Quantum free energy of three oscillators with biquadratic couplings at T = 1/2

With ħ and Boltzmann's constant 1, H = (p_x² + p_y² + p_z²)/2 + V on the whole of space, and V = (1/2)x² + y² + (9/2)z² + (1/8)x²y² + (1/8)y²z² + (1/8)x²z². Bound F = −T ln Z, where Z = tr e^(−H/T).

Bounds are rounded outwards (lower ones down, upper ones up), and the gaps between them come from the printed numbers.

Take a Gaussian state centred at 0 with covariances [3/5, 0, 0; 0, 9/25, 0; 0, 0, 4/25] in position and [5/7, 0, 0; 0, 6/7, 0; 0, 0, 11/7] in momentum. By Wick, ⟨x²y²⟩ ≈ 0.2160, ⟨x²z²⟩ ≈ 0.0960, ⟨y²z²⟩ ≈ 0.0576, ⟨x²⟩ ≈ 0.6000, ⟨y²⟩ ≈ 0.3600 and ⟨z²⟩ ≈ 0.1600, so ⟨H⟩ ≈ 1.5714 + 0.0270 + 0.0120 + 0.0072 + 0.3000 + 0.3600 + 0.7200 ≈ 2.9976. The covariances' product has eigenvalues (n + ½)² = 44/175, 54/175, 3/7, and those Bose occupations give the entropy S = Σ[(n + 1)ln(n + 1) − n ln n] ≈ 0.6829. Any state has ⟨H⟩ − TS ≥ F (Gibbs–Bogoliubov), so F ≤ 2.6562.

Oscillator states |n,m,l⟩ of frequencies 1, 3/2 and 3 have ⟨H⟩ = (1/12)nm + (1/24)nl + (1/36)ml + (17/16)n + (53/36)m + (437/144)l + 791/288, whose lowest values are 2.747, 3.809, 4.219, 4.872, 5.365, 5.691, 5.781. By Peierls's inequality their Boltzmann factors sum to at most Z, so all those with n, m, l ≤ 9 together give F ≤ 2.6554.

From below, V = (1/2)x² + y² + (9/2)z² + P with P = (1/8)(xy)² + (1/8)(yz)² + (1/8)(xz)² ≥ 0. Dropping P lowers every level, and leaves a harmonic well with floor 0 and ω² = 1, 2, 9. The floor plus Σ T ln(2 sinh(ω/2T)), about 0.42729 + 0.67664 + 1.49876, gives F ≥ 2.6026.

Now keep P, and let Π project on the harmonic well's states of few quanta. The levels of ΠHΠ bound F from above. Replacing P by the smaller PΠ(ΠPΠ)⁻¹ΠP (Bazley–Fox) bounds it from below, and changes only finitely many harmonic levels, so the rest sum exactly. Gaps are relative to the estimated mean energy above V's minimum, Δ ≈ 2.98.
quanta | states | F ≥ | F ≤ | gap/Δ | time
1 | 4 | 2.649 | 2.667 | 0.60% | <0.01 s
2 | 10 | 2.6521 | 2.6561 | 0.13% | 0.01 s
3 | 20 | 2.6528 | 2.6540 | 0.040% | 0.01 s
4 | 35 | 2.65293 | 2.65324 | 0.010% | 0.02 s
6 | 84 | 2.652978 | 2.652996 | 0.00060% | 0.05 s
8 | 165 | 2.6529801 | 2.6529813 | 4.0×10⁻⁵% | 0.2 s
11 | 364 | 2.6529802 | 2.6529804 | 6.7×10⁻⁶% | 0.8 s
With 10 states the first levels lie in [2.7449, 2.7454], [3.803, 3.813], [4.211, 4.221], [4.85, 4.88], [5.34, 5.38], [5.67, 5.70], [5.76, 5.79].

These are the bounds on F over a range of temperatures, with each simple method's parameters chosen anew.
T | harmonic: F ≥ | 364 states | Gaussian: F ≤ | Peierls: F ≤
1 | 1.918 | [2.018, 2.019] | 2.031 | 2.026
1/2 | 2.602 | [2.652, 2.653] | 2.657 | 2.656
1/4 | 2.701 | [2.740, 2.741] | 2.744 | 2.743
1/8 | 2.707 | [2.744, 2.745] | 2.747 | 2.747